H beside a point charge of −0.25 at a separation of 15, lowest π state: a lower bound from the local energy, built term by term

An electron moves around two fixed point charges on the z axis: A, of charge 1, at z = −7.5, and B, of charge −0.25, at z = 7.5. Its distances are a from A and b from B. E is the lowest level with angular momentum 1 about the z axis. In atomic units, without the constant Coulomb energy between A and B,
  H = −∇²/2 + V, with V = 1/(4b) − 1/a.
A large variational calculation gives E ≈ −0.108858 (computed), and the continuum for this symmetry starts at 0. The task is to prove a lower bound without a basis set.

Use the prolate spheroidal coordinates λ = (a + b)/15 and μ = (a − b)/15, and let p = λ² − μ², so that λ ≥ 1, −1 ≤ μ ≤ 1 and V = μ/(6p) − λ/(10p). The lowest state is unique and has no nodes beyond those that its symmetry forces, so it is χ times a function of λ and μ, where χ = x + iy. As ∇²χ = 0, ∇²(χf) = χΔf, where Δf = ∇²f + 2∇χ·∇f/χ. Then
  |∇λ|² = 4(λ² − 1)/(225p), |∇μ|² = 4(1 − μ²)/(225p), ∇λ·∇μ = 0, Δλ = 16λ/(225p), Δμ = −16μ/(225p).

The local energy of φ = χ exp(−S) is
  W = Hφ/φ = V + ΔS/2 − |∇S|²/2.
For any state ψ of this form, integration by parts gives ⟨ψ|H − W|ψ⟩ = ∫|∇ψ − ψ∇φ/φ|²/2 ≥ 0, so E ≥ inf W (Barta's inequality). Here S must be finite inside the region. It may have cusps, but no kink across a surface, which would add a delta function to W. W is concave in the coefficients of S, so optimizing them is a convex problem with one constraint for each configuration, and only a few constraints are active. Adding a multiple of f to S changes W at the rate Δf/2 − ∇S·∇f. It can raise the best bound by at most its coefficient times the sum of these rates, weighted by the active constraints' Lagrange multipliers. Limits are for ε → 0⁺. Where W diverges, the constraint is that its leading coefficient is not negative, and the rates are those of that coefficient. The rates use the printed coefficients. Multipliers and optimized values are only computed. The multipliers add up to 1, apart from those where W diverges, and negligible ones are left out. “Proved” means that W ≥ the bound, with its denominators cleared, was verified rigorously for all configurations by Bernstein subdivision. Proved bounds are rounded down, and the gaps and their percentages come from the bounds and E as printed.

Start with S = αλ + βμ, for which
  W = −2α²(λ² − 1)/(225p) − 2β²(1 − μ²)/(225p) + (16α − 45)λ/(450p) + (75 − 16β)μ/(450p).
With β = 3.9 and α = 3.63, E ≥ −0.1172 is proved, which leaves a gap of 0.0083 to the computed E.
At the optimum, the active constraints are:
  (1) λ = 1/ε + 1, μ = 0 (far away, in the midplane): W → −2α²/225, multiplier 0.59
  (2) λ = 1, μ = −0.78 (between A and B, 1.7 from A): W = −2β²/225 + 800α/8811 + 208β/2937 − 575/979, multiplier 0.41
Constraint (1) lies on λ = 1/ε + 1, where
  W → −2α²/225.

Each new term comes from a scan of simple ones, with constants sized from the variational wave function. Every candidate in turn is added, with all the coefficients roughly optimized, and one is picked by how much of the gap it closes, with a penalty for a long Δf. The other candidates shown are sampled afterwards, favouring those that gain, but leaving out any that beat it or nearly tie. Pairs of the candidates shown are tried too, though some may be skipped. A pair is kept only if it looks clearly better than those tried that include the term picked and have no tiny coefficient. The search also tries dropping a term that it added earlier, or changing any constant in it. These tries are reported only when they are adopted.

Round 1. About 35 candidates are tried for a term γf, including these:
  f = μ²/(0.5 + λ), Δf = (8(1 − 5μ²)/(0.5 + λ) − 16λμ²/(0.5 + λ)² + 8μ²(λ² − 1)/(0.5 + λ)³)/(225p).
  f = ln(2 − μ²), Δf = (8(5μ² − 1)/(2 − μ²) + 16(μ⁴ − μ²)/(2 − μ²)²)/(225p).
  f = ln(1 + λ), Δf = (16λ/(1 + λ) − 4(λ² − 1)/(1 + λ)²)/(225p).
  f = μ⁴, Δf = 16(3μ² − 7μ⁴)/(225p).
  f = μ⁴/λ², Δf = 8(2μ²/λ² − μ⁴/λ⁴ − 5μ⁴/λ²)/(75p).
  f = μ³, Δf = 8(μ − 3μ³)/(75p).
One more from the sample is left out, because its weighted sum of rates is unreliable.
With all the coefficients optimized again:
  f | rates at (1), (2) | weighted sum | best γ | bound
  μ²/(0.5 + λ) | 0, −0.014 | −0.0057 | −0.65 | −0.1141
  ln(2 − μ²) | 0, −0.022 | −0.0090 | −0.030 | −0.1167
  ln(1 + λ) | 0, 0.045 | 0.018 | 0.42 | −0.1094
  μ⁴ | 0, 0.062 | 0.025 | 0.012 | −0.1167
  μ⁴/λ² | 0, −0.0051 | −0.0021 | no gain (meaning under about 1% of what is left to gain)
  μ³ | 0, −0.039 | −0.016 | −0.023 | −0.1166
Keep ln(1 + λ), so that S = αλ + βμ + γ ln(1 + λ).
With γ = 0.42, β = 3.82 and α = 3.503, E ≥ −0.10941 is proved, which leaves a gap of 0.00055.
At the optimum, the active constraints are:
  (1) λ = 1.43, μ = −0.77 (5.0 from A): multiplier 0.88
  (2) λ = 1, μ = −0.77 (between A and B, 1.7 from A): multiplier 0.12
Constraint (2) lies on λ = 1, where
  W = −2β²/225 + (16α + 8γ − 45)/(450(1 − μ²)) + (75 − 16β)μ/(450(1 − μ²)).

Round 2. About 25 candidates are tried for a term δf, including these:
  f = λμ, Δf = 0.
  f = μ/λ, Δf = −8(μ/λ³ + 3μ/λ)/(225p).
  f = 1/(3 − μ), Δf = (8(1 − μ²)/(3 − μ)³ − 16μ/(3 − μ)²)/(225p).
  f = ln(1.5 − μ), Δf = (16μ/(1.5 − μ) − 4(1 − μ²)/(1.5 − μ)²)/(225p).
The rates are left out, because not all their weighted sums are reliable.
With all the coefficients optimized again:
  f | best δ | bound
  λμ | no gain
  μ/λ | no gain
  1/(3 − μ) | 4.2 | −0.10888
  ln(1.5 − μ) | −0.82 | −0.10887
Keep ln(1.5 − μ), so that S = αλ + βμ + γ ln(1 + λ) + δ ln(1.5 − μ).
With δ = −0.817, γ = 0.419, β = 3.47008 and α = 3.49362, E ≥ −0.1088692 is proved, which leaves a gap of 0.000011.

In all, S = 3.49362λ + 3.47008μ + 0.419 ln(1 + λ) − 0.817 ln(1.5 − μ)
gives E ≥ −0.1088692. The gap is 0.13% of the first one, and 0.010% of the binding energy.